A one-dimensional cluster ABC with contact forces

The real line holds one particle A of mass 5, one particle B of mass 4 and a fixed centre C. H = Σpᵢ²/2mᵢ + Σgᵢⱼδ(xᵢ − xⱼ) over three pairs (ħ = 1), where g(AB) = 1, g(AC) = −3 and g(BC) = −2. Is ABC stable, and where is the bottom E of its spectrum?

Decimal bounds, including those on the margin of stability, are rounded outwards (lower ones down, upper ones up). Percentages come from the printed bounds.

A pair of reduced mass μ has the cusp exp(−κ|x|), with κ = −μg: κ(AB) = −1 × 20/9 = −20/9, κ(AC) = 3 × 5 = 15 and κ(BC) = 2 × 4 = 8. So AC is bound at −½ × 15 × 3 = −45/2 and BC is bound at −½ × 8 × 2 = −8.

Share each particle's kinetic energy equally among its attractive pairs (one for A, one for B), which then have reduced masses μ(AC) = 5 and μ(BC) = 4. Dropping the AB repulsion leaves E ≥ −Σμg²/2 = −61/2 = −30.5000.

Barta: E is at least the least Hψ/ψ of any positive ψ. The product ψ of the three cusps cancels every δ, and decays in each gap at the rate a = Σκ of the pairs spanning it. With vᵢ = −∂ᵢ ln ψ/mᵢ, the three orderings up to reflection have
ordering | a | v | Hψ/ψ = −Σ½mv² | probability
ABC | 115/9, 23 | −23/9, −23/9, 0 | −2645/162 − 1058/81 = −529/18 | 26/187
ACB | 115/9, 52/9 | −23/9, 0, 13/9 | −2645/162 − 338/81 = −41/2 | 207/374
BAC | 52/9, 23 | −13/9, −31/9, 0 | −338/81 − 4805/162 = −203/6 | 115/374
The least value, in BAC, proves E ≥ −203/6 ≥ −33.8334. The probabilities go as 1/Πa, and averaging gives E ≤ −86963/3366 ≤ −25.8357.

The v need not be a gradient. Squaring ∂ᵢ + mᵢvᵢ proves E ≥ −max Σ½mv² whenever the separation speeds of two neighbours, before and after their exchange, add up to at least −2g: −2 for AB, 6 for AC and 4 for BC. The centre C keeps v = 0. The optimum rounds to this, with v reversed and negated in mirror images.
ordering | v | Σ½mv²
ABC | −2.38, −2.46, 0 | 26.2642
ACB | −2.93, 0, 1.54 | 26.20545
BAC | −1.15, −3.07, 0 | 26.20725
In ACB, for instance, AC has 2.93 + 3.07 = 6 with CAB and CB has 1.54 + 2.46 = 4 with ABC. Hence E ≥ −26.2642.

For an upper bound, let the rate in a gap depend freely on the two groups that it separates: a = 13.7 for A–BC, 5.8 for B–AC and 22 for C–AB.
ordering | probability | v | Σ½mv² | contacts Σga
ABC | 0.1398 | −2.74, −2.075, 0 | 27.38 | 13.7 − 44 = −30.3
ACB | 0.5301 | −2.74, 0, 1.45 | 22.97 | −41.1 − 11.6 = −52.7
BAC | 0.3301 | −1.45, −3.24, 0 | 30.45 | 5.8 − 66 = −60.2
The unrounded entries give E ≤ −25.9878, and sums of 3, 8 and 24 such functions give −26.0291, −26.0777 and −26.0846 (0.58 s).

Against E ≤ −26.0846, relative gaps are 17% for shared kinetic energy, 30% for Barta and 0.50% for the unrounded v, whose bound is −26.2144 (7 ms). Dropping the AB repulsion lowers that to −30.500. Uncertified, the optimum's multipliers (and the trial state) give probability 0.495 (0.516) to ACB, 0.364 (0.345) to BAC and 0.141 (0.139) to ABC, while ⟨δ⟩ is 3.35 (3.61) for AB, 14.52 (14.52) for AC and 6.11 (6.10) for BC.

Thresholds are −45/2 for B + AC, −8 for A + BC and 0 for C + AB. So ABC is stable, by at least 3.5846 and at most 3.7144, against B + AC.